Ising asymmetric ladder, with J₁, J₂, J₃, J₄ and h

Each cell of an infinite asymmetric ladder has spins a and b, each ±1. A prime marks a spin of the previous cell, and a double prime one of the cell before that. The energy is the sum over cells of w = J₁ab + J₂aa′ + J₃bb′ + J₄aa″ − h(a + b). Bound the least energy per cell, E₀, over all sequences, for (J₁, J₂, J₃, J₄, h) = (1, 3, 4, 3, 6), (2, 2, 1, 2, 1) and (−6, 1, 1, 5, 1).

Write a cell (a, b) as U = ++, X = +−, Y = −+ or D = −−. A sequence is a walk v → v′ on 16 states, the last two cells, and w(x) is the cost of appending x. For any function u, u(v′) − u(v) telescopes, so E₀ ≥ min [w + u(v′) − u(v)] over all steps. Any cycle's mean cost is an upper bound, and the best u reaches the minimum mean cycle.

For (1, 3, 4, 3, 6), no step is cheaper than appending U to YD, so E₀ ≥ 1 − 3 − 4 − 3 − 12 = −21. Howard's policy iteration chooses one step p from each state, at first the cheapest. It keeps the best cycle, reroutes the states that miss it, and solves u(v) = w − (cycle mean) + u(v′) along p. The next round takes the steps of least w + u(v′). The table gives each round's p, after rerouting, and its u.

v | w(U) | w(X) | w(Y) | w(D) | p₁ | u₁ | p₂ | u₂
UU | −1 | 1 | −3 | 3 | Y | 0 | D | 7
UX | −9 | 9 | −11 | 11 | Y | −8 | Y | 0
UY | −7 | −5 | 3 | 9 | U | −8/3 | X | 3
UD | −15 | 3 | −5 | 17 | U | −32/3 | U | −4
XU | −1 | 1 | −3 | 3 | Y | 0 | D | 7
XX | −9 | 9 | −11 | 11 | Y | −8 | Y | 0
XY | −7 | −5 | 3 | 9 | U | −8/3 | X | 3
XD | −15 | 3 | −5 | 17 | U | −32/3 | U | −4
YU | −7 | −5 | 3 | 9 | U | −4/3 | X | 3
YX | −15 | 3 | −5 | 17 | U | −28/3 | U | 0
YY | −13 | −11 | 9 | 15 | U | −26/3 | X | −3
YD | −21 | −3 | 1 | 23 | U | −50/3 | U | −10
DU | −7 | −5 | 3 | 9 | U | −4/3 | X | 3
DX | −15 | 3 | −5 | 17 | U | −28/3 | U | 0
DY | −13 | −11 | 9 | 15 | U | −26/3 | X | −3
DD | −21 | −3 | 1 | 23 | U | −50/3 | U | −10

Gaps are relative to the full range of the energy per cell, from the minimum to the maximum mean cycle, 31.
Round 1: repeating (YUU) gives E₀ ≤ −17/3. A worst step, UY → YX, gives E₀ ≥ −5 − 28/3 + 8/3 = −35/3, a gap of 19%.
Round 2: repeating (YXUDUX) gives E₀ ≤ −8. Take u = u₂. Then no excess Δ = w + u(v′) − u(v) + 8 is negative:

v | u | Δ(U) | Δ(X) | Δ(Y) | Δ(D)
UU | 7 | 7 | 2 | 1 | 0
UX | 0 | 6 | 17 | 0 | 15
UY | 3 | 1 | 0 | 5 | 4
UD | −4 | 0 | 15 | 4 | 19
XU | 7 | 7 | 2 | 1 | 0
XX | 0 | 6 | 17 | 0 | 15
XY | 3 | 1 | 0 | 5 | 4
XD | −4 | 0 | 15 | 4 | 19
YU | 3 | 5 | 0 | 11 | 10
YX | 0 | 0 | 11 | 6 | 21
YY | −3 | 1 | 0 | 17 | 16
YD | −10 | 0 | 15 | 16 | 31
DU | 3 | 5 | 0 | 11 | 10
DX | 0 | 0 | 11 | 6 | 21
DY | −3 | 1 | 0 | 17 | 16
DD | −10 | 0 | 15 | 16 | 31

Δ vanishes along UD → DU → UX → XY → YX → XU → UD, which repeats (UXYXUD), so E₀ = (−J₂ − 3J₃ − J₄ − h)/3 = −8. No other cycle ties. A cheapest fault, …(UXYXUD) UXYUXYXUD (UXYXUD)…, pays 1 on XY → YU. Now vary h ≥ 0 alone. As E₀ is concave, certificates at the crossings and limits (not shown) prove the whole table.

a ground state | E₀ | range
(UXYD) | −7 | 0 ≤ h ≤ 3
(UXYXUD) | (−18 − h)/3 | 3 ≤ h ≤ 7
(UXY) | (−11 − 2h)/3 | 7 ≤ h ≤ 9
(UUY) | (7 − 4h)/3 | 9 ≤ h ≤ 13
(U) | 11 − 2h | h ≥ 13

For (2, 2, 1, 2, 1), no step is cheaper than appending Y to UX, so E₀ ≥ −2 − 2 − 1 − 2 = −7.

v | w(U) | w(X) | w(Y) | w(D) | p₁ | u₁ | p₂ | u₂
UU | 5 | 1 | −5 | −1 | Y | −2 | Y | 2
UX | 3 | 3 | −7 | 1 | Y | −4 | Y | 0
UY | 1 | −3 | −1 | 3 | X | 0 | Y | 3
UD | −1 | −1 | −3 | 5 | Y | −4 | Y | 1
XU | 5 | 1 | −5 | −1 | Y | −2 | Y | 2
XX | 3 | 3 | −7 | 1 | Y | −4 | Y | 0
XY | 1 | −3 | −1 | 3 | X | 0 | Y | 3
XD | −1 | −1 | −3 | 5 | Y | −4 | Y | 1
YU | 1 | −3 | −1 | 3 | X | −4 | X | 1
YX | −1 | −1 | −3 | 5 | Y | 0 | X | 3
YY | −3 | −7 | 3 | 7 | X | −4 | X | 0
YD | −5 | −5 | 1 | 9 | U | −6 | U | 0
DU | 1 | −3 | −1 | 3 | X | −4 | X | 1
DX | −1 | −1 | −3 | 5 | Y | 0 | X | 3
DY | −3 | −7 | 3 | 7 | X | −4 | X | 0
DD | −5 | −5 | 1 | 9 | U | −6 | U | 0

Gaps are relative to the full range, 13.
Round 1: repeating (XY) gives E₀ ≤ −3. A worst step, UY → YY, gives E₀ ≥ −1 − 4 = −5, a gap of 15%.
Round 2: repeating (YYXX) gives E₀ ≤ −4. Take u = u₂. Then no excess Δ = w + u(v′) − u(v) + 4 is negative:

v | u | Δ(U) | Δ(X) | Δ(Y) | Δ(D)
UU | 2 | 9 | 3 | 0 | 2
UX | 0 | 9 | 7 | 0 | 6
UY | 3 | 3 | 1 | 0 | 4
UD | 1 | 3 | 5 | 0 | 8
XU | 2 | 9 | 3 | 0 | 2
XX | 0 | 9 | 7 | 0 | 6
XY | 3 | 3 | 1 | 0 | 4
XD | 1 | 3 | 5 | 0 | 8
YU | 1 | 6 | 0 | 5 | 7
YX | 3 | 2 | 0 | 1 | 7
YY | 0 | 2 | 0 | 7 | 11
YD | 0 | 0 | 2 | 5 | 13
DU | 1 | 6 | 0 | 5 | 7
DX | 3 | 2 | 0 | 1 | 7
DY | 0 | 2 | 0 | 7 | 11
DD | 0 | 0 | 2 | 5 | 13

Δ vanishes along YY → YX → XX → XY → YY, which repeats (XXYY), so E₀ = −J₁ − J₄ = −4. No other cycle ties. A cheapest fault, …(XXYY) XYY (XXYY)…, pays 1 on YX → XY. Now vary h ≥ 0 alone.

a ground state | E₀ | range
(XXYY) | −4 | 0 ≤ h ≤ 2
(UXYY) | (−6 − h)/2 | 2 ≤ h ≤ 4
(UUY) | (1 − 4h)/3 | 4 ≤ h ≤ 10
(U) | 7 − 2h | h ≥ 10

For (−6, 1, 1, 5, 1), no step is cheaper than appending U to YD, so E₀ ≥ −6 − 1 − 1 − 5 − 2 = −15.

v | w(U) | w(X) | w(Y) | w(D) | p₁ | u₁
UU | −1 | 11 | 1 | −11 | D | 0
UX | −3 | 13 | −1 | −9 | D | 2
UY | −3 | 9 | 3 | −9 | D | −2
UD | −5 | 11 | 1 | −7 | D | 0
XU | −1 | 11 | 1 | −11 | D | 0
XX | −3 | 13 | −1 | −9 | D | 2
XY | −3 | 9 | 3 | −9 | D | −2
XD | −5 | 11 | 1 | −7 | D | 0
YU | −11 | 1 | 11 | −1 | U | 0
YX | −13 | 3 | 9 | 1 | U | −2
YY | −13 | −1 | 13 | 1 | U | −2
YD | −15 | 1 | 11 | 3 | U | −4
DU | −11 | 1 | 11 | −1 | U | 0
DX | −13 | 3 | 9 | 1 | U | −2
DY | −13 | −1 | 13 | 1 | U | −2
DD | −15 | 1 | 11 | 3 | U | −4

Round 1: repeating (DDUU) gives E₀ ≤ −11. Take u = u₁. Then no excess Δ = w + u(v′) − u(v) + 11 is negative:

v | u | Δ(U) | Δ(X) | Δ(Y) | Δ(D)
UU | 0 | 10 | 24 | 10 | 0
UX | 2 | 6 | 24 | 6 | 0
UY | −2 | 10 | 20 | 14 | 0
UD | 0 | 6 | 20 | 10 | 0
XU | 0 | 10 | 24 | 10 | 0
XX | 2 | 6 | 24 | 6 | 0
XY | −2 | 10 | 20 | 14 | 0
XD | 0 | 6 | 20 | 10 | 0
YU | 0 | 0 | 14 | 20 | 10
YX | −2 | 0 | 18 | 20 | 14
YY | −2 | 0 | 10 | 24 | 10
YD | −4 | 0 | 14 | 24 | 14
DU | 0 | 0 | 14 | 20 | 10
DX | −2 | 0 | 18 | 20 | 14
DY | −2 | 0 | 10 | 24 | 10
DD | −4 | 0 | 14 | 24 | 14

Δ vanishes along DD → DU → UU → UD → DD, which repeats (UUDD), so E₀ = J₁ − J₄ = −11. No other cycle ties. A cheapest fault, …(UUDD) UUDUUDD (UUDD)…, pays 6 on UD → DU. Now vary J₂ alone.

a ground state | E₀ | range
(U) | J₂ − 2 | J₂ ≤ −9
(UUDD) | −11 | −9 ≤ J₂ ≤ 7
(UUD) | (−26 − J₂)/3 | 7 ≤ J₂ ≤ 10
(UD) | −2 − J₂ | J₂ ≥ 10